OH⁸⁺ at a bond length of 0.15: bounding the mean square distance from the axis from both sides by a moment bootstrap

An electron moves around two fixed nuclei on the z axis: A, of charge 8, at z = −0.075, and B, of charge 1, at z = 0.075. Its distances are a from A and b from B. E is the ground-state energy. In atomic units, without the constant Coulomb energy between A and B,
  H = −∇²/2 + V, with V = −8/a − 1/b.
Take it as known from a trial state that E ≤ −37.4986. The trial state's other means are not bounds, however. The task is to bound the mean square distance from the axis in the exact state, without a basis set.

Use the prolate spheroidal coordinates λ = 20(a + b)/3 and μ = 20(a − b)/3, and let p = λ² − μ², so that λ ≥ 1, −1 ≤ μ ≤ 1 and V = 280μ/(3p) − 120λ/p. The lowest state is unique and has no nodes, so it is a function of λ and μ. With Δ = ∇²,
  |∇λ|² = 1600(λ² − 1)/(9p), |∇μ|² = 1600(1 − μ²)/(9p), ∇λ·∇μ = 0, Δλ = 3200λ/(9p), Δμ = −3200μ/(9p).
The quantity to bound is the mean of O = −9/1600 + 9λ²/1600 + 9μ²/1600 − 9λ²μ²/1600. In the trial state, which comes from a large variational calculation, this mean is about 0.0279 (computed).

Let ψ be the lowest state, ⟨X⟩ the mean of X with weight |ψ|², and g = ∇ ln ψ. For any function f, ⟨f(H − E)⟩ = 0, which after integrating by parts reads
  ⟨f|g|²/2 + f(V − E) − Δf/4⟩ = 0.
For any vector field Y, integrating by parts gives
  ⟨Y·g + div Y/2⟩ = 0,
where div(h∇v) = ∇h·∇v + hΔv. Here Y and ∇f must stay bounded near the charges, have no jumps, and grow at most like a power, so that no boundary term is left. The bootstrap keeps a few of these identities, forgets that they come from a wave function, and allows any probability distribution of the configuration and of g that satisfies them. The bound is the most extreme mean of any allowed distribution. An identity that this distribution already satisfies can't improve it alone. One that it violates may not either, if other distributions tie with it. To prove a bound, add the identities with multipliers, so that f and Y become sums. Completing the square in g gives
  ⟨f(V − E) − Δf/4 + div Y/2 − |Y|²/(2f)⟩ ≤ 0, provided that f ≥ 0.
As f ≥ 0, this stays true with E raised to −37.4986. Call the function in these brackets U. Then if O + U ≥ C everywhere, ⟨O⟩ ≥ C, and if O − U ≤ C everywhere, ⟨O⟩ ≤ C. “Proved” means that this was verified rigorously for all configurations by Bernstein subdivision. Proved bounds are rounded outwards. Limits are for ε → 0⁺, and a vanishing probability can still add to a mean that is large there. The distributions are rounded, so they meet even the kept identities only to within about 3% of their terms.

Each round scans a list of 27 simple identities for single additions, taking each f with its matching Y. It also looks for groups, by adding all the identities up to some degree and, if they gain, dropping the least useful in turn. It sets aside additions that gain too little, are numerically doubtful, or would bring more than 6 new identities or 14 in all. Of the rest it keeps the one with the largest estimate of ln(old gap/new gap)/(n + 1), even if another has a better bound. Here n is the number of identities added, and the gap is to the trial state's mean of O. Any other additions shown are picked afterwards, and only if their bounds are worse and don't nearly tie. The tests on the distributions also come afterwards, and play no part in the choice.

First the lower bound. Start with (1) and (2):
  (1) f = 1: ⟨|g|²⟩/2 + 280⟨μ/p⟩/3 − 120⟨λ/p⟩ − E = 0.
  (2) Y = ∇λ: ⟨∇λ·g⟩ + 1600⟨λ/p⟩/9 = 0.
These alone give nothing beyond the range of O itself (computed).

Round 1. Some of the candidate identities:
  (3) Y = ∇μ: ⟨∇μ·g⟩ − 1600⟨μ/p⟩/9 = 0.
  (4) Y = μ∇μ: ⟨μ∇μ·g⟩ + 800⟨1/p⟩/9 − 800⟨μ²/p⟩/3 = 0.
  (5) Y = μ²∇λ: ⟨μ²∇λ·g⟩ + 1600⟨λμ²/p⟩/9 = 0.
  (6) Y = μ²∇μ: ⟨μ²∇μ·g⟩ + 1600⟨μ/p⟩/9 − 3200⟨μ³/p⟩/9 = 0.
  (7) Y = λ∇μ: ⟨λ∇μ·g⟩ − 1600⟨λμ/p⟩/9 = 0.
Adding identities to those kept so far would give (computed):
  (3), (4), (5) and (6): ⟨O⟩ ≥ 0.0091
  (3): no gain (meaning under about 1% of what is left to gain)
  (7): no gain
Keep (3), (4), (5) and (6). Leaving one of them out would give, for example (computed):
  (3), (4) and (5) alone: ⟨O⟩ ≥ 0.0077
  (3), (4) and (6) alone: ⟨O⟩ ≥ 0.0005
With f = 0.0044 and Y = (0.00316 − 0.0005μ²)∇λ + (0.0024 − 0.0004μ − 0.00009μ²)∇μ, ⟨O⟩ ≥ 0.0088 is proved.
The allowed distribution with the smallest ⟨O⟩ is about this one (computed), which no wave function has:
  probability 0.652 at λ = 1.91, μ = −0.27 (0.12 from A), with g = −0.71∇λ − 0.569∇μ
  probability 0.26 at λ = 2.13, μ = −1 (on the axis, 0.085 from A), with g = −0.605∇λ − 0.616∇μ
  probability 0.088 at λ = 2.15, μ = 1 (on the axis, 0.086 from B), with g = −0.605∇λ − 0.434∇μ

Round 2. Some of the candidate identities, tested on this distribution with E = −37.4986:
  (8) Y = λμ∇μ: ⟨λμ∇μ·g⟩ + 800⟨λ/p⟩/9 − 800⟨λμ²/p⟩/3 = 0.
    Here the left side is 8.8 + 49.5 − 62.5 ≈ −4.2.
  (9) f = λ: ⟨λ|g|²⟩/2 − 800⟨λ/p⟩/9 − 120⟨λ²/p⟩ + 280⟨λμ/p⟩/3 − E⟨λ⟩ = 0.
    Here the left side is 75 − 50 − 133 − 19 + 75 ≈ −52.
  (7) as above.
    Here the left side is −32.7 + 35.3 ≈ 2.6.
  (10) f = λ²: ⟨λ²|g|²⟩/2 + 800⟨1/p⟩/9 − 800⟨λ²/p⟩/3 − 120⟨λ³/p⟩ + 280⟨λ²μ/p⟩/3 − E⟨λ²⟩ = 0.
    Here the left side is 148 + 25 − 296 − 267 − 37 + 149 ≈ −278.
  (11) Y = μ∇λ: ⟨μ∇λ·g⟩ + 1600⟨λμ/p⟩/9 = 0.
    Here the left side is 35.0 − 35.3 ≈ −0.3.
  (12) Y = λ∇λ: ⟨λ∇λ·g⟩ + 800⟨λ²/p⟩/3 − 800⟨1/p⟩/9 = 0.
    Here the left side is −196 + 296 − 25 ≈ 75.
Adding identities to those kept so far would give (computed):
  (8): ⟨O⟩ ≥ 0.0096
  (7), (8), (9) and (10): ⟨O⟩ ≥ 0.0167
  (11): no gain
  (9) and (12): no gain
  (7): no gain
Keep (7), (8), (9) and (10). Leaving one of them out would give, for example (computed):
  (7), (8) and (9) alone: ⟨O⟩ ≥ 0.0096
  (7), (9) and (10) alone: ⟨O⟩ ≥ 0.0136
With f = 0.03213 − 0.0007λ + 0.00006λ² and Y = (0.02025 − 0.0014μ²)∇λ + (0.0174 − 0.0004λ − 0.0029μ + 0.0006λμ − 0.0004μ²)∇μ, ⟨O⟩ ≥ 0.0161 is proved.
The allowed distribution with the smallest ⟨O⟩ is about this one (computed), which no wave function has:
  probability 0.56 at λ = 2.49, μ = −0.08 (0.18 from A), with g = −0.658∇λ − 0.537∇μ
  probability 0.18 at λ = 5.35, μ = −1 (on the axis, 0.33 from A), with g = −0.626∇λ − 0.483∇μ
  probability 0.12 at λ = 1.14, μ = −0.42 (0.054 from A), with g = −0.637∇λ − 0.567∇μ
  probability 0.12 at λ = 1.67, μ = −1 (on the axis, 0.050 from A), with g = −0.606∇λ − 0.586∇μ
  probability 0.02 at λ = 1.35, μ = 1 (on the axis, 0.026 from B), with g = −0.602∇λ − 0.459∇μ

Round 3. Some of the candidate identities, tested on this distribution with E = −37.4986:
  (12) as above.
    Here the left side is −273 + 298 − 26 ≈ −1.
  (13) Y = λ²∇λ: ⟨λ²∇λ·g⟩ + 3200⟨λ³/p⟩/9 − 1600⟨λ/p⟩/9 = 0.
    Here the left side is −960 + 1040 − 90 ≈ −10.
  (11) as above.
    Here the left side is 36.7 − 32.6 ≈ 4.1.
  (14) Y = λμ²∇λ: ⟨λμ²∇λ·g⟩ + 800⟨λ²μ²/p⟩/3 − 800⟨μ²/p⟩/9 = 0.
    Here the left side is −133 + 119 − 10 ≈ −24.
  (15) f = λμ: ⟨λμ|g|²⟩/2 + 280⟨λμ²/p⟩/3 − 120⟨λ²μ/p⟩ − E⟨λμ⟩ = 0.
    Here the left side is −45.0 + 18.9 + 51.9 − 49.0 ≈ −23.2.
  (16) Y = λμ∇λ: ⟨λμ∇λ·g⟩ + 800⟨λ²μ/p⟩/3 − 800⟨μ/p⟩/9 = 0.
    Here the left side is 139 − 115 + 9 ≈ 33.
Adding identities to those kept so far would give (computed):
  (12): no gain
  (13): ⟨O⟩ ≥ 0.0168
  (11): ⟨O⟩ ≥ 0.0172
  (14): ⟨O⟩ ≥ 0.0237
  (15) and (16): ⟨O⟩ ≥ 0.0173
Keep (14). With f = 0.02948 − 0.00077λ + 0.000009λ² and Y = (0.01796 + 0.00015μ² − 0.0004λμ²)∇λ + (0.01578 − 0.00034λ − 0.001μ − 0.0004λμ − 0.0004μ²)∇μ, ⟨O⟩ ≥ 0.0235 is proved.
The allowed distribution with the smallest ⟨O⟩ is about this one (computed), which no wave function has:
  probability 0.549 at λ = 3.32, μ = −0.51 (0.21 from A), with g = −0.653∇λ − 0.582∇μ
  probability 0.25 at λ = 1.32, μ = −0.19 (0.085 from A), with g = −0.63∇λ − 0.548∇μ
  probability 0.09 at λ = 1.5, μ = −1 (on the axis, 0.038 from A), with g = −0.618∇λ − 0.581∇μ
  probability 0.073 at λ = 2, μ = 1 (on the axis, 0.075 from B), with g = −0.619∇λ − 0.461∇μ
  probability 0.038 at λ = 6.7, μ = 1 (on the axis, 0.43 from B), with g = −0.624∇λ − 0.381∇μ

Round 4. Some of the candidate identities, tested on this distribution with E = −37.4986:
  (12) as above.
    Here the left side is −272 + 298 − 26 ≈ 0.
  (17) f = μ²: ⟨μ²|g|²⟩/2 − 800⟨1/p⟩/9 + 800⟨μ²/p⟩/3 − 120⟨λμ²/p⟩ + 280⟨μ³/p⟩/3 − E⟨μ²⟩ = 0.
    Here the left side is 12.5 − 26.2 + 30.9 − 25.6 − 5.1 + 13.2 ≈ −0.3.
  (18) f = λμ²: ⟨λμ²|g|²⟩/2 − 800⟨λ/p⟩/9 + 1600⟨λμ²/p⟩/9 − 120⟨λ²μ²/p⟩ + 280⟨λμ³/p⟩/3 − E⟨λμ²⟩ = 0.
    Here the left side is 36.4 − 46.7 + 38.0 − 54.4 − 7.2 + 38.3 ≈ 4.4.
  (19) Y = λ²∇μ: ⟨λ²∇μ·g⟩ − 1600⟨λ²μ/p⟩/9 = 0.
    Here the left side is −67.0 + 64.2 ≈ −2.8.
  (15) as above.
    Here the left side is −27.4 + 19.9 + 43.3 − 27.2 ≈ 8.6.
  (16) as above.
    Here the left side is 74.1 − 96.3 + 8.9 ≈ −13.3.
  (20) f = μ: ⟨μ|g|²⟩/2 + 800⟨μ/p⟩/9 − 120⟨λμ/p⟩ + 280⟨μ²/p⟩/3 − E⟨μ⟩ = 0.
    Here the left side is −11.2 − 8.9 + 21.2 + 10.8 − 11.5 ≈ 0.4.
  (11) as above.
    Here the left side is 30.2 − 31.4 ≈ −1.2.
Adding identities to those kept so far would give (computed):
  (12): no gain
  (17) and (18): ⟨O⟩ ≥ 0.0253
  (17): ⟨O⟩ ≥ 0.0240
  (19): no gain
  (15) and (16): no gain
  (18): ⟨O⟩ ≥ 0.0247
  (11) and (20): ⟨O⟩ ≥ 0.0238
Keep (17) and (18). With f = 0.028505 − 0.00081λ + 0.000006λ² − 0.0015μ² + 0.0004λμ² and Y = (0.017127 − 0.0001μ² − 0.00023λμ²)∇λ + (0.015 − 0.0002λ − 0.00167μ − 0.0004λμ − 0.00084μ²)∇μ, ⟨O⟩ ≥ 0.0252 is proved.

Now the upper bound. Start with (1) and (2).
No bound is found with these alone, so the search first adds (21) and (22):
  (21) f = λ³: ⟨λ³|g|²⟩/2 + 800⟨λ/p⟩/3 − 1600⟨λ³/p⟩/3 − 120⟨λ⁴/p⟩ + 280⟨λ³μ/p⟩/3 − E⟨λ³⟩ = 0.
  (22) Y = λ³∇λ: ⟨λ³∇λ·g⟩ + 4000⟨λ⁴/p⟩/9 − 800⟨λ²/p⟩/3 = 0.
With f = 0.000062λ³ − 0.00003 and Y = (0.00011 + 0.00004λ³)∇λ, ⟨O⟩ ≤ 0.059 is proved.

Round 1. Adding identities to those kept so far would give (computed):
  (5): ⟨O⟩ ≤ 0.046
  (12): ⟨O⟩ ≤ 0.054
  (3): ⟨O⟩ ≤ 0.056
Keep (5). With f = 0.0000493λ³ − 0.000009 and Y = (−0.00017 + 0.0003μ² + 0.000032λ³)∇λ, ⟨O⟩ ≤ 0.0461 is proved.

Round 2. Adding identities to those kept so far would give (computed):
  (4): ⟨O⟩ ≤ 0.0448
  (3): ⟨O⟩ ≤ 0.0421
  (7): ⟨O⟩ ≤ 0.0415
  (9) and (12): ⟨O⟩ ≤ 0.0451
  (3) and (7): ⟨O⟩ ≤ 0.0381
Keep (3) and (7). With f = 0.00325 + 0.0000478λ³ and Y = (0.00181 + 0.0005μ² + 0.000031λ³)∇λ + (0.0015 + 0.0002λ)∇μ, ⟨O⟩ ≤ 0.0387 is proved.
The allowed distribution with the largest ⟨O⟩ is about this one (computed), which no wave function has:
  probability 0.45 at λ = 4.03, μ = −0.11 (0.29 from A), with g = −0.603∇λ − 0.362∇μ
  probability 0.25 at λ = 2.2, μ = −1 (on the axis, 0.090 from A), with g = −0.702∇λ − 0.516∇μ
  probability 0.16 at λ = 1.9, μ = 1 (on the axis, 0.068 from B), with g = −0.705∇λ − 0.525∇μ
  probability 0.14 at λ = 1, μ = −0.44 (between A and B, 0.042 from A), with g = −0.588∇λ − 0.515∇μ
  probability 5.4ε³ at λ = 1/ε + 1, μ = 1 (far away, on the axis, on the side of B), with g = −0.649∇λ

Round 3. Some of the candidate identities, tested on this distribution with E = −37.4986:
  (14) as above.
    Here the left side is −109 + 153 − 14 ≈ 30.
  (15) as above.
    Here the left side is −18.3 + 27.5 + 26.4 − 19.0 ≈ 16.6.
  (16) as above.
    Here the left side is 50.6 − 58.6 + 7.4 ≈ −0.6.
  (4) as above.
    Here the left side is 5.8 + 29.1 − 42.8 ≈ −7.9.
Adding identities to those kept so far would give (computed):
  (14): ⟨O⟩ ≤ 0.0358
  (15) and (16): ⟨O⟩ ≤ 0.0359
  (4): ⟨O⟩ ≤ 0.0371
  (16): no gain
Keep (14). With f = 0.0052 + 0.0000462λ³ and Y = (0.003 + 0.00048μ² + 0.00003λ³ + 0.00012λμ²)∇λ + (0.0025 + 0.00024λ)∇μ, ⟨O⟩ ≤ 0.0362 is proved.
The allowed distribution with the largest ⟨O⟩ is about this one (computed), which no wave function has:
  probability 0.41 at λ = 4.06, μ = −0.14 (0.29 from A), with g = −0.606∇λ − 0.419∇μ
  probability 0.28 at λ = 2.9, μ = −1 (on the axis, 0.14 from A), with g = −0.721∇λ − 0.505∇μ
  probability 0.24 at λ = 1.29, μ = 0.16 (0.085 from B), with g = −0.581∇λ − 0.53∇μ
  probability 0.07 at λ = 1.97, μ = 1 (on the axis, 0.073 from B), with g = −0.711∇λ − 0.535∇μ
  probability 4.6ε³ at λ = 1/ε + 1, μ = 0 (far away, in the midplane), with g = −0.649∇λ
  probability 0.18ε at λ = 1, μ = ε − 1 (at A), with g = −0.692∇λ − 0.522∇μ

Round 4. Some of the candidate identities, tested on this distribution with E = −37.4986:
  (20) as above.
    Here the left side is −10.6 − 7.4 + 16.3 + 14.6 − 8.6 ≈ 4.3.
  (11) as above.
    Here the left side is 31.2 − 24.1 ≈ 7.1.
  (12) as above.
    Here the left side is −303 + 308 − 29 ≈ −24.
  (4) as above.
    Here the left side is −1.9 + 28.8 − 41.7 ≈ −14.8.
  (6) as above.
    Here the left side is −0.4 − 14.9 + 36.6 ≈ 21.3.
Adding identities to those kept so far would give (computed):
  (11) and (20): ⟨O⟩ ≤ 0.0342
  (12): ⟨O⟩ ≤ 0.0350
  (4): ⟨O⟩ ≤ 0.0340
  (6): no gain
Keep (4). With f = 0.01482 + 0.0000432λ³ and Y = (0.0091 + 0.0004μ² + 0.000028λ³ + 0.0002λμ²)∇λ + (0.0076 + 0.00023λ − 0.0004μ)∇μ, ⟨O⟩ ≤ 0.0343 is proved.

Together, 0.0252 ≤ ⟨O⟩ ≤ 0.0343.